Lowest level of a quantum-well structure with 500 meV barriers

In this cross-section the outer rectangles reach to infinity. The inner columns are 6, 6 and 6 nm wide, and the inner rows, from the top, 6, 5 and 8 nm high.

  1    2    3   [4]   5
  6   [7]  [8]  [9]  10
[11] [12] [13] [14] [15]
 16  [17]  18  [19]  20
 21   22   23   24   25

Brackets mark the well material, with V = 0 and effective mass m = 0.04. Elsewhere V = 500 meV and m = 0.08. Bound the lowest level E of −∇·c∇ + V in the plane, where c = (38.1/m) meV·nm², and its binding energy below the continuum of the quantum wells. Where is the coarse lower bound's slack?

Bounds, including those on the binding energy, are rounded outwards (lower ones down, upper ones up). Gaps and binding energies come from the printed bounds.

In meV and nm, c = 952.5 in the well and 476.3 outside. Motion along any one column or row costs at least that line's one-dimensional lowest level ε.

line | well widths | ε ≥
column 1, 6, 11, 16, 21 | 5 nm | 121.8
column 2, 7, 12, 17, 22 | 19 nm | 17.9
column 3, 8, 13, 18, 23 | 11 nm | 42.6
column 4, 9, 14, 19, 24 | unbounded | 0
column 5, 10, 15, 20, 25 | 5 nm | 121.8
row 1, 2, 3, 4, 5 | 6 nm | 97.8
row 6, 7, 8, 9, 10 | 18 nm | 19.6
row 11, 12, 13, 14, 15 | unbounded | 0
row 16, 17, 18, 19, 20 | 6 nm and 6 nm | 97.6
row 21, 22, 23, 24, 25 | no well | 500

The outermost lines put the continuum's edge between 97.868 and 97.869. With ε as the potential along the other axis, and the smaller c throughout, the adiabatic bound is E ≥ 30.6 by columns and 28.7 by rows. Hard walls around an 18×11 nm rectangle give E ≤ 952.5×445π²/39204 ≤ 106.8, too high to show binding.

Hersch's method gives each shared border its own number p, and adds p∫ψ² over that border to the energy on one side and −p∫ψ² on the other, which changes nothing in total. Each rectangle then separates into intervals with these Robin coefficients at their ends (c∂ψ/∂n + pψ = 0), and E is at least the lowest rectangle's level. The table gives each interval's two coefficients and its ground state, with rounded constants and coordinates measured within the rectangle, and adds up the exact levels, each rounded down.

rectangle | x ends: ground state | y ends: ground state | level ≥
1 | (open, −455): exp(0.955x) | (−85, open): exp(−0.178y) | 500 − 434.7 − 15.2 = 50.1
2 | (455, 105): sin(0.312x + 0.32) | (−485, open): exp(−1.02y) | 500 + 46.3 − 494.0 = 52.3
3 | (−105, −220): cosh(0.471x − 0.51) | (−405, open): exp(−0.850y) | 500 − 105.7 − 344.5 = 49.8
4 | (220, 460): sin(0.286(6−x) + 0.53) | (−165, open): exp(−0.173y) | 77.8 − 28.6 = 49.2
5 | (−460, open): exp(−0.966x) | (−5, open): exp(−0.0105y) | 500 − 444.4 − 0.1 = 55.5
6 | (open, −375): exp(0.787x) | (−270, 85): cosh(0.568(6−y) + 0.33) | 500 − 295.3 − 153.5 = 51.2
7 | (375, −65): sin(0.128x + 0.31) | (−20, 485): sin(0.185(6−y) + 0.35) | 15.5 + 32.5 = 48.0
8 | (65, 15): cos(0.113x − 0.54) | (5, 405): sin(0.195(6−y) + 0.43) | 12.2 + 36.1 = 48.3
9 | (−15, 395): sin(0.179(6−x) + 0.41) | (−10, 165): cos(0.137y + 0.076) | 30.5 + 17.9 = 48.4
10 | (−395, open): exp(−0.829x) | (−240, 5): cosh(0.506(6−y) + 0.021) | 500 − 327.7 − 122.1 = 50.2
11 | (open, −200): exp(0.210x) | (305, 270): cos(0.309y − 0.80) | −42.0 + 90.9 = 48.9
12 | (200, −25): sin(0.135x + 0.57) | (170, 20): cos(0.180y − 0.78) | 17.2 + 30.7 = 47.9
13 | (25, 10): cos(0.0772x − 0.33) | (370, −5): sin(0.210y + 0.50) | 5.6 + 42.0 = 47.6
14 | (−10, 195): cos(0.146x + 0.072) | (170, 10): cos(0.173y − 0.80) | 20.4 + 28.3 = 48.7
15 | (−195, open): exp(−0.205x) | (315, 240): cos(0.304y − 0.83) | −40.0 + 87.9 = 47.9
16 | (open, −345): exp(0.724x) | (30, −305): cosh(0.640y + 0.099) | 500 − 250.0 − 195.4 = 54.6
17 | (345, 260): cos(0.281x − 0.91) | (500, −170): sinh(0.166y + 0.33) | 74.9 − 26.3 = 48.6
18 | (−260, −260): cosh(0.581x − 1.7) | (10, −370): cosh(0.777y + 0.027) | 500 − 160.6 − 287.5 = 51.9
19 | (260, 340): cos(0.280x − 0.77) | (500, −170): sinh(0.166y + 0.33) | 74.5 − 26.3 = 48.2
20 | (−340, open): exp(−0.714x) | (25, −315): cosh(0.661y + 0.080) | 500 − 242.8 − 208.4 = 48.8
21 | (open, −460): exp(0.966x) | (open, −30): exp(0.0630y) | 500 − 444.4 − 1.9 = 53.7
22 | (460, 460): sin(0.394x + 0.39) | (open, −500): exp(1.05y) | 500 + 74.0 − 525.0 = 49.0
23 | (−460, −460): cosh(0.972x − 2.9) | (open, −10): exp(0.0210y) | 500 − 449.6 − 0.3 = 50.1
24 | (460, 460): sin(0.394x + 0.39) | (open, −500): exp(1.05y) | 500 + 74.0 − 525.0 = 49.0
25 | (−460, open): exp(−0.966x) | (open, −25): exp(0.0525y) | 500 − 444.4 − 1.4 = 54.2

Hence E ≥ 47.6, set by rectangle 13. Subdividing tightens this. Each row below uses the optimal p on its grid for the lower bound, and Rayleigh–Ritz with piecewise biquadratic functions for the upper one. Those end in exponential tails.

parts per inner side | per open side | numbers p | lower | upper | gap/binding | time
1 | 1 | 40 | 48.38 | 58.68 | 22% | 8 ms
2 | 2 | 180 | 49.89 | 51.66 | 3.8% | 30 ms
4 | 4 | 760 | 50.67 | 51.11 | 0.94% | 90 ms
8 | 8 | 3120 | 50.93 | 51.05 | 0.26% | 0.6 s
16 | 17 | 13284 | 51.006 | 51.035 | 0.062% | 3.7 s

It binds by 46.833 to 46.863 meV (the table divides by the first), where the adiabatic bound allows 67.3 and the certificate 50.3.

With undivided rectangles, the best p makes all 25 levels equal, and their Lagrange multipliers act as probabilities. On the best trial state the 25 inequalities have a total slack of 51.035 − 48.38 ≈ 2.7. The shares, uncertified, are:

rectangle | multiplier | trial probability | slack
8 | 20.4% | 21.2% | 2.0%
13 | 17.2% | 18.0% | 2.5%
9 | 13.6% | 13.8% | 4.3%
14 | 12.5% | 12.9% | 5.5%
12 | 10.8% | 11.0% | 5.0%
7 | 9.0% | 9.7% | 1.6%
19 | 3.6% | 2.9% | 4.9%
17 | 3.1% | 2.5% | 4.5%
4 | 3.3% | 2.3% | 5.1%
15 | 2.4% | 1.7% | 3.9%
11 | 1.8% | 1.3% | 2.7%
18 | 0.7% | 0.9% | 18.7%
3 | 0.5% | 0.6% | 12.6%
10 | 0.3% | 0.4% | 9.5%
6 | 0.2% | 0.2% | 6.8%
20 | 0.2% | 0.2% | 4.8%
2 | 0.1% | 0.2% | 0.9%
16 | 0.2% | 0.1% | 4.0%
the other seven together | 0.1% | 0.1% | 0.7%